Density-matrix bounds for H₂SiPH₂⁻ as the Si–P bond stretches, (6e, 6o)

The model geometry is Cs, with these bond lengths in Å: Si–P 2.38; Si–H1, Si–H2 1.55; P–H3, P–H4 1.43. Angles: H1–Si–P 91°, H3–P–Si 97°. Dihedrals: H1–Si–P–H3 180°, H2–Si–P–H3 −88°. From there Si–P is set to r = 2, 2.38, 2.9, 3.5, 4, 4.8 and 5.9 Å, the pieces moving rigidly. At each point H is the Coulomb Hamiltonian of 6 electrons in the 6 natural orbitals of a ¹A′ CASSCF/cc-pVDZ solution, with 14 inner orbitals (11 a′, 3 a″) kept full. This finite model is defined by its integrals in double precision, and its lower bounds say nothing about the continuum.

Orbitals at 2.38 Å (Cs labels; main atomic weights):
1 (a′): σ(Si–H); H1/H2 1s 51%, Si 3p 40%
2 (a″): σ(Si–H); H1/H2 1s 61%, Si 3p 38%
3 (a′): σ(Si–P); P 3p 69%, Si 3p 21%
4 (a′): σ*(Si–P); P 3p 33%, Si 3p 32%, non-valence 22%
5 (a″): σ*(Si–H); Si 3p 54%, H1/H2 1s 38%
6 (a′): σ*(Si–H); H1/H2 1s 41%, Si 3p 36%

E(r) is H's lowest singlet eigenvalue, in millihartree (mEh) from −631.969 hartree. The correlation energy will mean its depth below the restricted Hartree–Fock solution of H that is reached from Φ, the closed-shell determinant of these orbitals with most weight in that state. How do the lower bounds hold up along this path, and do MP2 or coupled cluster fall below them?

Energy bounds are rounded outwards (lower ones down, upper ones up), and MP2, CCSD and CCSD(T) energies towards E. The bounds' gaps, and the percentages that follow, come from the printed numbers, and are rounded up where marked ≤.

⟨H⟩ is linear in the one- and two-electron density matrices (the moments), so its minimum under conditions that every state obeys is a lower bound, here certified in interval arithmetic. The minimizing moments are called the optimum. With annihilators a, occupations n = a†a and their total N, ⟨B†B⟩ ≥ 0 for any linear combination B of monomials aa (D), a†a† (Q) or a†a (G). For aaa (T1) or a†aa (T2), the three-electron terms cancel in ⟨B†B + BB†⟩ ≥ 0. The moments are spin-invariant, and obey the sum rules ⟨X(N − 6)⟩ = ⟨XS_z⟩ = 0 for X = 1 or a†a.

Full CI gives the trial state Ψ (¹A′), which is numerically exact, so the gaps below are the lower bounds' own slack.
r | natural occupations | weight of Φ | correlation energy | E ≤
2 Å | 1.98 1.98 1.98 0.02 0.02 0.02 | 0.97 | 36.3 | 7.651
2.38 Å | 1.98 1.98 1.97 0.03 0.02 0.02 | 0.97 | 38.0 | −38.239
2.9 Å | 1.98 1.98 1.95 0.05 0.02 0.02 | 0.95 | 42.4 | −25.858
3.5 Å | 1.98 1.97 1.91 0.09 0.02 0.02 | 0.93 | 46.7 | 0.838
4 Å | 1.98 1.97 1.87 0.13 0.02 0.02 | 0.91 | 49.1 | 19.044
4.8 Å | 1.98 1.97 1.67 0.33 0.02 0.02 | 0.82 | 59.5 | 39.104
5.9 Å | 1.98 1.97 1.18 0.82 0.02 0.02 | 0.58 | 82.7 | 47.488

Lower bounds, with each gap as a share of the correlation energy:
r | DQ | DQG | DQG+T1 | DQG+T1+T2
2 Å | −10.78 (51%) | 7.003 (1.8%) | 7.619 (0.088%) | 7.649 (≤ 0.0056%)
2.38 Å | −66.1 (73%) | −39.468 (3.2%) | −38.305 (0.17%) | −38.243 (0.011%)
2.9 Å | −53.0 (64%) | −27.738 (4.4%) | −26.008 (0.35%) | −25.864 (0.014%)
3.5 Å | −24.7 (55%) | −1.027 (4.0%) | 0.676 (0.35%) | 0.830 (0.017%)
4 Å | −6.5 (52%) | 17.153 (3.9%) | 18.867 (0.36%) | 19.034 (0.020%)
4.8 Å | 11.6 (46%) | 36.95 (3.6%) | 38.823 (0.47%) | 39.091 (0.022%)
5.9 Å | 19.6 (34%) | 45.758 (2.1%) | 47.262 (0.27%) | 47.484 (0.0048%)
mean seconds | 0.04 | 0.07 | 0.1 | 0.5

Next is the DQG optimum, uncertified. An eigenvalue is the least value of a condition's mean square over B with coefficients of norm 1 (– if above −10⁻⁵).
r | DQG gap | largest difference from Ψ's occupations | T1 eigenvalue | T2 eigenvalue | gap closed by T1
2 Å | 0.648 | 0.0010 | −0.0018 | −0.0037 | 95%
2.38 Å | 1.229 | 0.0019 | −0.0020 | −0.0034 | 95%
2.9 Å | 1.880 | 0.0024 | −0.0032 | −0.0052 | 92%
3.5 Å | 1.865 | 0.0027 | −0.0037 | −0.0057 | 91%
4 Å | 1.891 | 0.0030 | −0.0039 | −0.0060 | 91%
4.8 Å | 2.154 | 0.0036 | −0.0042 | −0.0074 | 87%
5.9 Å | 1.730 | 0.022 | −0.0052 | −0.0085 | 87%

At 2.38 Å, Ψ has the leading weights |222000⟩ 0.966, |220200⟩ 0.011, |112011⟩ 0.0089 (digits are occupations of that point's natural orbitals, in order). The DQG optimum violates T2, for example on orbitals 1, 2 [σ(Si–H)] and 5, 6 [σ*(Si–H)]. Take B₁ = a†₁↓a₆↓a₂↑ and B₂ = a†₂↓a₅↓a₂↑ (braces are anticommutators).
rounded mean of | Ψ | DQG
{B₁†, B₁} = (1−n₁↓)n₂↑n₆↓ + n₁↓(1−n₂↑)(1−n₆↓) = n₁↓ − n₁↓n₂↑ − n₁↓n₆↓ + n₂↑n₆↓ | 0.0074 | 0.0093
{B₂†, B₂} = n₂↑(1−n₂↓)n₅↓ + (1−n₂↑)n₂↓(1−n₅↓) | 0.0048 | 0.0024
{B₁†, B₂} = −[n₂↑ + (1−n₂↑)]a†₂↓a†₆↓a₅↓a₁↓ = −a†₂↓a†₆↓a₅↓a₁↓ | −0.0056 | −0.0059
In the last column the cross term's size exceeds the Cauchy–Schwarz limit √(0.0093×0.0024) = 0.0047. For B = B₁ + 2B₂, ⟨B†B + BB†⟩ = 0.0093 + 4×0.0024 − 4×0.0059 = −0.0047, against 0.0042 in Ψ. Alone, this 2×2 block gives E ≥ −39.395, closing 5.9% of the gap.

That optimum also violates T1, for example on orbitals 2 [σ(Si–H)] and 5, 6 [σ*(Si–H)]. Take B₁ = a₆↓a₆↑a₂↑ and B₂ = a₅↓a₅↑a₂↑.
rounded mean of | Ψ | DQG
{B₁†, B₁} = n₂↑n₆↑n₆↓ + (1−n₂↑)(1−n₆↑)(1−n₆↓) = 1 − n₂↑ − n₆↑ − n₆↓ + n₂↑n₆↑ + n₂↑n₆↓ + n₆↑n₆↓ | 0.0073 | 0.0093
{B₂†, B₂} = n₂↑n₅↑n₅↓ + (1−n₂↑)(1−n₅↑)(1−n₅↓) | 0.0044 | 0.0035
{B₁†, B₂} = [n₂↑ + (1−n₂↑)]a†₆↑a†₆↓a₅↓a₅↑ = a†₆↑a†₆↓a₅↓a₅↑ | 0.0055 | 0.0066
In the last column the cross term's size exceeds the Cauchy–Schwarz limit √(0.0093×0.0035) = 0.0057. For B = B₁ − 2B₂, ⟨B†B + BB†⟩ = 0.0093 + 4×0.0035 − 4×0.0066 = −0.0031, against 0.0029 in Ψ. Alone, this 2×2 block gives E ≥ −39.413, closing 4.5% of the gap.

At 4.8 Å, where the DQG gap is largest in mEh, Ψ has the leading weights |222000⟩ 0.815, |220200⟩ 0.161, |112011⟩ 0.0083. The DQG optimum violates T1, for example on orbitals 1 [σ(Si–H)], 3 [σ(Si–P)], 4 [σ*(Si–P)] and 5 [σ*(Si–H)]. Take B₁ = a₅↑a₃↓a₃↑ and B₂ = a₄↑a₃↑a₁↓.
rounded mean of | Ψ | DQG
{B₁†, B₁} = n₃↑n₃↓n₅↑ + (1−n₃↑)(1−n₃↓)(1−n₅↑) = 1 − n₃↑ − n₃↓ − n₅↑ + n₃↑n₃↓ + n₃↑n₅↑ + n₃↓n₅↑ | 0.1725 | 0.1686
{B₂†, B₂} = n₁↓n₃↑n₄↑ + (1−n₁↓)(1−n₃↑)(1−n₄↑) | 0.0006 | 0.0000
{B₁†, B₂} = −[n₃↑ + (1−n₃↑)]a†₃↓a†₅↑a₄↑a₁↓ = −a†₃↓a†₅↑a₄↑a₁↓ | 0.0073 | 0.0177
In the last column B₂ has a mean square of about zero, which by Cauchy–Schwarz leaves no room for such a cross term. For B = B₁ − 6B₂, ⟨B†B + BB†⟩ = 0.1686 + 36×0.0000 − 12×0.0177 = −0.0438, against 0.1065 in Ψ. Alone, this 2×2 block gives E ≥ 37.08, closing 6.0% of the gap.

That optimum also violates T2, for example on orbitals 1 [σ(Si–H)], 3 [σ(Si–P)], 4 [σ*(Si–P)] and 5 [σ*(Si–H)]. Take B₁ = a†₄↓a₅↑a₃↓ and B₂ = a†₄↓a₄↑a₁↓.
rounded mean of | Ψ | DQG
{B₁†, B₁} = n₃↓(1−n₄↓)n₅↑ + (1−n₃↓)n₄↓(1−n₅↑) = n₄↓ − n₃↓n₄↓ + n₃↓n₅↑ − n₄↓n₅↑ | 0.1727 | 0.1678
{B₂†, B₂} = n₁↓n₄↑(1−n₄↓) + (1−n₁↓)(1−n₄↑)n₄↓ | 0.0008 | −0.0001
{B₁†, B₂} = [(1−n₄↓) + n₄↓]a†₃↓a†₅↑a₄↑a₁↓ = a†₃↓a†₅↑a₄↑a₁↓ | −0.0073 | −0.0177
The last column's −0.0001 for B₂ is already impossible, and the cross term makes it worse. For B = B₁ + 6B₂, ⟨B†B + BB†⟩ = 0.1678 − 36×0.0001 − 12×0.0177 = −0.0482, against 0.1139 in Ψ. Alone, this 2×2 block gives E ≥ 37.01, closing 2.8% of the gap.

At 5.9 Å, Ψ has the leading weights |222000⟩ 0.577, |220200⟩ 0.400, |112011⟩ 0.0058. The DQG optimum violates T1, for example on orbitals 1, 2 [σ(Si–H)] and 5, 6 [σ*(Si–H)]. Take B₁ = a₆↑a₁↓a₁↑ and B₂ = a₅↑a₂↑a₁↓.
rounded mean of | Ψ | DQG
{B₁†, B₁} = n₁↑n₁↓n₆↑ + (1−n₁↑)(1−n₁↓)(1−n₆↑) = 1 − n₁↑ − n₁↓ − n₆↑ + n₁↑n₁↓ + n₁↑n₆↑ + n₁↓n₆↑ | 0.0076 | 0.0108
{B₂†, B₂} = n₁↓n₂↑n₅↑ + (1−n₁↓)(1−n₂↑)(1−n₅↑) | 0.0047 | 0.0010
{B₁†, B₂} = −[n₁↓ + (1−n₁↓)]a†₁↑a†₆↑a₅↑a₂↑ = −a†₁↑a†₆↑a₅↑a₂↑ | 0.0059 | 0.0060
In the last column the cross term's size exceeds the Cauchy–Schwarz limit √(0.0108×0.0010) = 0.0033. For B = B₁ − 2B₂, ⟨B†B + BB†⟩ = 0.0108 + 4×0.0010 − 4×0.0060 = −0.0092, against 0.0028 in Ψ. Alone, this 2×2 block, the better of two tried, gives E ≥ 46.119, closing 21% of the gap.

MP2, CCSD (iterated from the CISD amplitudes) and CCSD(T) are floating-point values for the same H, on the restricted Hartree–Fock solution that Φ relaxes to. A value below a lower bound is marked with the first rung that shows it. A ? means that the printed bounds do not decide. Unmarked values lie above E.
r | HOMO–LUMO gap (hartree) | MP2 | CCSD | CCSD(T)
2 Å | 0.81 | 20.6 | 7.658 | 7.652
2.38 Å | 0.64 | −24.6 | −38.231 | −38.238
2.9 Å | 0.49 | −9.7 | −25.821 | −25.854
3.5 Å | 0.36 | 19.5 | 0.896 | 0.836 ?
4 Å | 0.29 | 38.9 | 19.128 | 19.025 < DQG+T1+T2
4.8 Å | 0.19 | 65.4 | 39.293 | 38.82 < DQG+T1
5.9 Å | 0.11 | 90.6 | 47.585 | 43.1 < DQG
CCSD(T) is below this H's exact energy at 4 Å, 4.8 Å and 5.9 Å, at 5.9 Å by at least 47.484 − 43.1 = 4.384 mEh (5.3% of the correlation energy).

One point's lower bound and another's upper bound enclose E(5.9 Å) − E(2.38 Å), which the trial energies put at 85.727.
conditions | at least | at most | width over that
DQG | 45.758 − (−38.239) = 83.997 | 47.488 − (−39.468) = 86.956 | 3.5%
DQG+T1 | 47.262 − (−38.239) = 85.501 | 47.488 − (−38.305) = 85.793 | 0.34%
DQG+T1+T2 | 47.484 − (−38.239) = 85.723 | 47.488 − (−38.243) = 85.731 | 0.0093%
DQG proves that 2.38 Å is the lowest of these points in this orbital space, whereas DQ cannot rule out 2.9 Å.